Where Temple's bound loses for ¹A′, ³A′ and ³A″ in BeH₂⁴⁺ (triangle with sides R and 3R/2 at 120°, R = 1.25 bohr)

Two electrons move in the continuum around fixed nuclei: H(1) is a distance R from Be and H(2) is 3R/2 from it, at an angle of 120°, where R = 1.25. In atomic units Ĥ = h₁ + h₂ + 1/r₁₂, with h = −∇²/2 − 1/r_H(1) − 4/r_Be − 1/r_H(2). Energies omit the nuclear repulsion, 4/1.25 + 4/1.875 + 1/2.724 ≈ 5.700. The point group is Cs, with H(1) at (1.23, 0, 0), Be at (0.0088, −0.28, 0) and H(2) at (−1.26, 1.10, 0). In each of the sectors ¹A′ (totally symmetric), ³A′ and ³A″ (transforming like z), the levels are E₀ ≤ E₁ ≤ …, with each multiplet counted once. How is a trial function's residual spread over kinetic energy, and what does weighting it gain?

Bounds are rounded outwards (lower ones and ρ down, upper ones up), and gaps and percentages come from the printed numbers. Gaps, w and w·m are rounded up, and shares of ‖r‖² down.

Certified lower bounds on the levels of h include −9.339 (1a′), −3.674 (2a′), −3.399 (3a′), −3.145 (1a″), −3.001 (4a′), −1.831 (2a″) and −1.755 (3a″). Their sums bound the levels of Ĥ, as the repulsion is positive. Bazley's projection, 1/r₁₂ ≥ (Q r₁₂ Q)⁻¹ with Q spanned by the pairs of 45 orbitals, restores part of it:

sector | some low configurations without repulsion | Bazley's E₀ ≥ | Bazley's E₁ ≥
¹A′ | (1a′)² −18.678, 1a′ 2a′ −13.013, 1a′ 3a′ −12.738 | −16.487 | −12.050
³A′ | 1a′ 2a′ −13.013, 1a′ 3a′ −12.738, 1a′ 4a′ −12.340 | −12.159 | −11.949
³A″ | 1a′ 1a″ −12.484, 1a′ 2a″ −11.170, 1a′ 3a″ −11.094 | −11.598 | −10.658

For a normalized ψ of K symmetrized correlated Gaussians, λ = ⟨Ĥ⟩ is an upper bound and r = (Ĥ − λ)ψ is the residual. If λ < ρ ≤ E₁, then (Ĥ − E₀)(Ĥ − ρ) ≥ 0, which gives Temple's E₀ ≥ λ − ‖r‖²/(ρ − λ). Even with half its kinetic energy, h is certified to stay above −18.5. So with T the electrons' kinetic energy and any s > 0, Ĥ + c ≥ (T + s)/2 for c = 37 + s/2. Dividing the product by Ĥ + c discounts the residual's short wavelengths, and gives the weighted bound E₀ ≥ λ − μ(ρ + c)/(ρ − λ) for a certified μ ≥ 2⟨r|(T + s)⁻¹|r⟩. Both norms are rounded up far enough to cover the rounding of λ.

Both norms come from m(t) = ⟨r|exp(−tT)|r⟩, in which kinetic energies above about 1/t are damped: ‖r‖² = m(0), and μ must be at least 2∫exp(−st)m(t)dt over t > 0. That integrand is convex, so trapezoids overestimate it, and any μ ≥ Σ w·m will do. The weight w is exp(−st) times the lengths of the intervals beside t, with 2/s for the unbounded one. Each sector's first table has m for several bases, and that sum for the largest, all rounded up. Its second compares some smaller bases' gaps with their error, estimated by the height δ of their λ above the best one.

¹A′ has ρ = −12.05, s = 10 and c = 42:

t | m, K = 8 | m, K = 32 | m, K = 128 | w | w·m
0 | 39.4 | 6.67 | 1.23 | 2.00×10⁻⁷ | 2.46×10⁻⁷
2×10⁻⁷ | not computed | not computed | 0.141 | 1.00×10⁻⁶ | 1.41×10⁻⁷
1×10⁻⁶ | not computed | not computed | 0.0312 | 4.80×10⁻⁶ | 1.50×10⁻⁷
5×10⁻⁶ | not computed | 0.960 | 0.00779 | 1.90×10⁻⁵ | 1.49×10⁻⁷
2×10⁻⁵ | not computed | 0.370 | 0.00287 | 9.50×10⁻⁵ | 2.73×10⁻⁷
0.0001 | 9.24 | 0.135 | 0.000911 | 0.000480 | 4.38×10⁻⁷
0.0005 | 2.10 | 0.0336 | 0.000299 | 0.00190 | 5.69×10⁻⁷
0.002 | 0.633 | 0.00958 | 9.99×10⁻⁵ | 0.00932 | 9.32×10⁻⁷
0.01 | 0.122 | 0.00253 | 2.23×10⁻⁵ | 0.0435 | 9.71×10⁻⁷
0.05 | 0.0264 | 0.000501 | 3.11×10⁻⁶ | 0.116 | 3.61×10⁻⁷
0.2 | 0.00486 | 7.55×10⁻⁵ | 2.90×10⁻⁷ | 0.0474 | 1.38×10⁻⁸

The sum is at most 4.25×10⁻⁶. With μ = 4.25×10⁻⁶ and λ = −16.3317857 the gap is 4.25×10⁻⁶·29.95/4.2817857 ≤ 0.0000298, against Temple's 1.23/4.2817857 ≤ 0.288. So E₀ ∈ [−16.3318155, −16.3317857].

K | λ | δ | ‖r‖² | μ | Temple gap/δ | weighted gap/δ
2 | −15.991 | 0.341 | 119 | 0.711 | 89 | 16
4 | −16.252 | 0.0798 | 74.9 | 0.177 | 223 | 16
8 | −16.319 | 0.0128 | 39.4 | 0.0270 | 721 | 15
16 | −16.3298 | 0.00199 | 18.8 | 0.00468 | 2207 | 16
32 | −16.33158 | 0.000206 | 6.67 | 0.000477 | 7562 | 16

³A′ has ρ = −11.949, s = 10 and c = 42:

t | m, K = 16 | m, K = 64 | m, K = 256 | w | w·m
0 | 19.6 | 5.39 | 1.23 | 1.00×10⁻⁶ | 1.23×10⁻⁶
1×10⁻⁶ | not computed | not computed | 0.0656 | 5.00×10⁻⁶ | 3.28×10⁻⁷
5×10⁻⁶ | not computed | 1.17 | 0.0198 | 1.90×10⁻⁵ | 3.77×10⁻⁷
2×10⁻⁵ | not computed | 0.385 | 0.00767 | 9.50×10⁻⁵ | 7.29×10⁻⁷
0.0001 | 3.70 | 0.137 | 0.00259 | 0.000480 | 1.25×10⁻⁶
0.0005 | 1.27 | 0.0374 | 0.000908 | 0.00190 | 1.73×10⁻⁶
0.002 | 0.515 | 0.0116 | 0.000341 | 0.00932 | 3.18×10⁻⁶
0.01 | 0.138 | 0.00298 | 8.48×10⁻⁵ | 0.0435 | 3.69×10⁻⁶
0.05 | 0.0243 | 0.000598 | 1.32×10⁻⁵ | 0.116 | 1.54×10⁻⁶
0.2 | 0.00422 | 7.21×10⁻⁵ | 1.60×10⁻⁶ | 0.0474 | 7.59×10⁻⁸

The sum is at most 1.42×10⁻⁵. With μ = 1.42×10⁻⁵ and λ = −12.14786 the gap is 1.42×10⁻⁵·30.051/0.19886 ≤ 0.00215, against Temple's 1.23/0.19886 ≤ 6.19. So E₀ ∈ [−12.15001, −12.14786].

K | λ | δ | ‖r‖² | μ | Temple gap/δ | weighted gap/δ
4 | −11.976 | 0.172 | 54.9 | 0.197 | 11822 | 1275
8 | −12.094 | 0.0539 | 40.1 | 0.0839 | 5131 | 323
16 | −12.136 | 0.0119 | 19.6 | 0.0200 | 8808 | 270

³A″ has ρ = −10.658, s = 10 and c = 42:

t | m, K = 16 | m, K = 64 | m, K = 256 | w | w·m
0 | 18.2 | 3.04 | 1.28 | 1.00×10⁻⁶ | 1.28×10⁻⁶
1×10⁻⁶ | not computed | not computed | 0.0673 | 5.00×10⁻⁶ | 3.37×10⁻⁷
5×10⁻⁶ | not computed | 0.284 | 0.0135 | 1.90×10⁻⁵ | 2.57×10⁻⁷
2×10⁻⁵ | 8.14 | 0.105 | 0.00472 | 9.50×10⁻⁵ | 4.49×10⁻⁷
0.0001 | 2.70 | 0.0329 | 0.00186 | 0.000480 | 8.93×10⁻⁷
0.0005 | 0.528 | 0.0104 | 0.000685 | 0.00190 | 1.31×10⁻⁶
0.002 | 0.172 | 0.00426 | 0.000275 | 0.00932 | 2.57×10⁻⁶
0.01 | 0.0459 | 0.00118 | 8.91×10⁻⁵ | 0.0435 | 3.88×10⁻⁶
0.05 | 0.00928 | 0.000205 | 1.90×10⁻⁵ | 0.116 | 2.21×10⁻⁶
0.2 | 0.00169 | 3.19×10⁻⁵ | 2.73×10⁻⁶ | 0.0474 | 1.30×10⁻⁷

The sum is at most 1.34×10⁻⁵. With μ = 1.34×10⁻⁵ and λ = −11.587089 the gap is 1.34×10⁻⁵·31.342/0.929089 ≤ 0.000453, against Temple's 1.28/0.929089 ≤ 1.38. So E₀ ∈ [−11.587542, −11.587089].

K | λ | δ | ‖r‖² | μ | Temple gap/δ | weighted gap/δ
2 | −11.258 | 0.329 | 71.6 | 0.529 | 363 | 84
4 | −11.501 | 0.0861 | 51.7 | 0.151 | 712 | 65
8 | −11.570 | 0.0171 | 28.0 | 0.0267 | 1795 | 54

At most 2.72 m(t) of ‖r‖² can lie at kinetic energies T < 1/t, so the rest lies higher. That share is shown for the largest basis, using a lower bound on its ‖r‖². The table also gives the factors by which the error and the two norms fall as K grows, and the enclosure's width relative to the ionization energy (the ion's ground energy, from a separate trial function, less this level's upper bound: −9.337 + 16.331 = 6.994 for ¹A′, −9.337 + 12.147 = 2.810 for ³A′, −9.337 + 11.587 = 2.250 for ³A″).

sector | share of ‖r‖² | K | δ falls by | μ by | ‖r‖² by | width | seconds for the largest basis
¹A′ | 1 − 2.72·0.0312/1.22 ≥ 93% at T > 1000000 | 8 → 32 | 62 | 57 | 5.9 | 0.00043% | 6.4
³A′ | 1 − 2.72·0.0656/1.22 ≥ 85% at T > 1000000 | 4 → 16 | 14 | 9.9 | 2.8 | 0.077% | 29
³A″ | 1 − 2.72·0.0673/1.26 ≥ 85% at T > 1000000 | 2 → 8 | 19 | 20 | 2.6 | 0.020% | 36